The Neumann gap of a polyomino of 17 squares

· · A B · ·
· · · C D ·
· E F G H ·
I J K · · ·
L · M N O P
· · Q · · ·

With ∂ψ/∂n = 0 on the boundary of these 17 unit squares, the continuum −∇² has λ₁ = 0. Bound λ₂. How good are the upper bounds from its area and moments?

Bounds are rounded outwards (lower ones down, upper ones up). Widths and ratios come from the printed bounds.

Let m be the mean of ψ on a square. Over adjacent pairs, Σ(m − m′)² ≤ ∫|∇ψ|², and the variance within the squares is at most ∫|∇ψ|²/π². Adding the variances between and within them gives 1/λ₂ ≤ 1/a + 1/π², where a is the gap of the squares' graph Laplacian.

Dropping DH and JK leaves a tree. Join every pair of squares by its path. By Cauchy–Schwarz, 17/a is at most the largest total length of the paths through one link.

link | smaller side | sizes | each side's summed distances to it | total length
FK | KMNOPQ | 6, 11 | 12, 25 | 6×11 + 11×12 + 6×25 = 348
FG | ABCDGH | 6, 11 | 9, 28 | 6×11 + 11×9 + 6×28 = 333
KM | MNOPQ | 5, 12 | 7, 36 | 5×12 + 12×7 + 5×36 = 324
CG | ABCD | 4, 13 | 4, 40 | 4×13 + 13×4 + 4×40 = 264
EF | EIJL | 4, 13 | 6, 33 | 4×13 + 13×6 + 4×33 = 262
MN | NOP | 3, 14 | 3, 49 | 3×14 + 14×3 + 3×49 = 231
EJ | IJL | 3, 14 | 3, 46 | 3×14 + 14×3 + 3×46 = 222
NO | OP | 2, 15 | 1, 63 | 2×15 + 15×1 + 2×63 = 171
IJ | IL | 2, 15 | 1, 60 | 2×15 + 15×1 + 2×60 = 165
BC | AB | 2, 15 | 1, 54 | 2×15 + 15×1 + 2×54 = 153
OP | P | 1, 16 | 0, 78 | 16 + 78 = 94
IL | L | 1, 16 | 0, 75 | 16 + 75 = 91
AB | A | 1, 16 | 0, 69 | 16 + 69 = 85
CD | D | 1, 16 | 0, 56 | 16 + 56 = 72
MQ | Q | 1, 16 | 0, 54 | 16 + 54 = 70
GH | H | 1, 16 | 0, 47 | 16 + 47 = 63

So a ≥ 17/348 and λ₂ ≥ 0.0486. The full Laplacian has the diagonal (1, 2, 3, 2, 2, 3, 3, 2, 2, 3, 3, 1, 3, 2, 2, 1, 1). With 0.089 taken off it, the pivots are 0.911, 0.813, 1.68, 1.32, 1.91, 2.39, 1.63, −0.143, 1.91, 1.99, 3.07, 0.237, 2.57, 1.52, 1.25, 0.113, 0.0012. Only H's is negative, so a > 0.089 and λ₂ ≥ 0.0882. From above, try a bilinear ψ with these corner values:

  ·   · −19 −19 −18   ·   ·
  ·   · −20 −18 −16 −15   ·
  ·   1  −1  −9 −13 −15   ·
  3   2   1  −3 −12 −14   ·
  3   3   5  10  18  22  24
  3   3  12  13  18  22  24
  ·   ·  13  13   ·   ·   ·

Summed from A to Q, ∫|∇ψ|² = (10 + 28 + 258 + 24 + 28 + 328 + 352 + 30 + 4 + 48 + 516 + 0 + 220 + 276 + 96 + 24 + 4)/6 = 1123/3, ∫ψ² = (13000 + 11356 + 7176 + 7842 + 34 + 484 + 3250 + 6576 + 274 + 294 + 618 + 324 + 3706 + 7968 + 14448 + 19056 + 5854)/36 = 25565/9 and ∫ψ = 7/4. Without its mean, ψ gives λ₂ ≤ 0.132. On triangles of diameter h, Crouzeix–Raviart elements with Liu's correction, and conforming linear ones, give these lower and upper bounds:

h | edges | lower | upper | width/upper | time
1 | 118 | 0.100 | 0.136 | 26% | 10 ms
1/2 | 440 | 0.109 | 0.125 | 13% | 20 ms
1/4 | 1696 | 0.1139 | 0.1196 | 4.8% | 50 ms
1/8 | 6656 | 0.1155 | 0.1179 | 2.0% | 0.3 s (also bounding λ₃ to λ₆)

From the picture's lower left corner, the centroid is (99/34, 99/34), the variances of x and y are 6841/3468 and 7657/3468, and their covariance is 70/289. So 2x + 3y, less its mean, gives λ₂ ≤ 0.424, which is 3.6 times the table's 0.1179. The disc of equal area (Szegő–Weinberger) gives 1.8412²π/17 ≤ 0.627, or 5.3 times.